Zero-point energy of ¹¹⁵In³²S⁺ from local energies

The ³Π state of ¹¹⁵In³²S⁺, not rotating and with electron spin ignored, is modelled in cm⁻¹ on the whole line by

H = −3.565 d²/dx² + V, V = 1646y² − 10y³ + 30y⁴, y = 1 − e⁻ˣ < 1.

Here x = 2.3(r − 2.62) for a bond length r in Å, and the reduced mass 25.012 u gives the kinetic coefficient K = 3.565. V was fitted to B3LYP/def2-TZVPP energies from 2.42 to 3.02 Å (rms error 0.7 cm⁻¹ about its unrounded minimum) and made to keep a single well outside that range; the rounded numbers define H.

Enclose the lowest eigenvalue E₀, and test the spectroscopic formulas for ¹¹⁵In³²S⁺ against it. All claims are about this model, not about experiment.

Bounds, including any figure marked "at least", are rounded outwards (lower ones down, upper ones up). Slacks and percentages come from the printed numbers.

Expanding, V = 1646(x² − 1.006x³ + 0.6107x⁴ + …). Perturbation theory then gives levels Y₀₀ + ωₑ(v + ½) − ωₑxₑ(v + ½)², with ωₑ = 2√(3.565·1646) = 153.205613, ωₑxₑ = 3.500271 and Dunham's constant Y₀₀ = 0.027044.

A Morse curve D(y − η)² has levels (2v + 1)√(KD)(1 − η) − K(v + ½)². With D = 1646.3 and η = 6×10⁻⁵, V minus that curve is about −5.927×10⁻⁶ + 0.1976y − 0.3y² − 10y³ + 30y⁴, which is at least −0.012 (lowest at y = −0.079). So

E₀ ≥ √(3.565·1646.3)·0.99994 − 3.565/4 − 0.012 ≥ 75.701.

For A = d/dx + W(y), H = K A†A + U with U = V − KW² + K(1 − y)dW/dy, so E₀ ≥ min U. A linear W repeats the Morse comparison. A term wy² in W would cancel the −10y³ at w ≈ −0.0652, and keeps U bounded below for |w| < √(30/3.565) = 2.90. Take

W = −0.50303 + 21.498y − 0.065y²,
U ≈ 75.7383 + 0.0009906y − 1.384y² − 0.03675y³ + 29.98y⁴.

U has minima 75.7223 at y = −0.152 and 75.7223 at y = 0.152, so E₀ ≥ 75.722. That removes 40% of the Morse bound's slack. It is still 0.032 under the best upper bound below, 75.7539314. In an uncertified grid solution the discarded K⟨A†A⟩ accounts for 4.0×10⁻⁵ cm⁻¹, and the rest is the mean of U above the bound.

From above, take φ = exp(−21x − 21.5e⁻ˣ). Integrating by parts, 43⟨yⁿ⁺¹⟩ = (1 − n)⟨yⁿ⟩ + n⟨yⁿ⁻¹⟩, so ⟨y⟩ = 0.02326, ⟨y²⟩ = 0.023255814, ⟨y³⟩ = 0.0005408 and ⟨y⁴⟩ = 0.0015973. The kinetic energy is 3.565·21/2, and

E₀ ≤ ⟨H⟩ ≈ 37.432500 + 38.279070 − 0.005408 + 0.047920, at most 75.75409.

The local energy Hφ/φ ≈ 75.756 − 1.921y² − 10y³ + 30y⁴ has variance σ² = 0.051004. Also V ≥ 1650y² − 0.6, which puts E₁ above 221.4. Temple's inequality, E₀ ≥ ⟨H⟩ − σ²/(E₁ − ⟨H⟩), then lowers ⟨H⟩ by 0.051004/(221.4 − 75.75409) ≈ 0.000350, to E₀ ≥ 75.75373.

Now multiply φ by a polynomial F(y). Any positive ψ gives Barta's bound E₀ ≥ min Hψ/ψ, which is the factorization with W = −ψ′/ψ; a linear program chooses F for it. Temple's bound uses the F of lowest energy (Ritz's). Each slack is the distance below 75.7539314, relative to the anharmonic shift |E₀ − ωₑ/2| = 0.849.

degree ≤ | Barta | slack | Temple | slack | Ritz (upper) | time
0 | 75.54 | 25% | 75.75373 | 0.024% | 75.75409 | 100 ms
2 | 75.694 | 7.1% | 75.75382 | 0.013% | 75.753963 | 400 ms
4 | 75.732 | 2.6% | 75.7539299 | 0.00018% | 75.7539318 | 500 ms
6 | 75.7526 | 0.16% | 75.7539313 | 1.2×10⁻⁵% | 75.7539314 | 700 ms
8 | 75.75381 | 0.014% | 75.7539313 | 1.2×10⁻⁵% | 75.7539314 | 1.2 s

Barta's certificate for degree ≤ 4 is F = 1 + 0.00335y + 0.0021y² + 0.0268y³ + 0.004y⁴. Its local energy dips to 75.7321 at y = −0.164 and 75.7322 at y = 0.130, while φ has an rms width of 0.15 in y. Sturm's theorem shows that neither F nor (H − 75.732)(Fφ)/φ has a root with y ≤ 1.

Barta's bound passes Temple's for φ alone at degree 8. For ¹¹⁵In³²S⁺ the best enclosure is 75.7539313 ≤ E₀ ≤ 75.7539314 cm⁻¹. Hence ωₑ/2 = 76.603 is too high by at least 0.84, ωₑ/2 − ωₑxₑ/4 = 75.7277 is too low by at least 0.026 and ωₑ/2 − ωₑxₑ/4 + Y₀₀ = 75.754783 is too high by at least 0.00085.

Gaps and ratios use the printed bounds unless stated. Intermediate decimals and uncertified values are each rounded from full precision. The final lower bound is the table's at degree 6, and the worked certificates are lower rungs.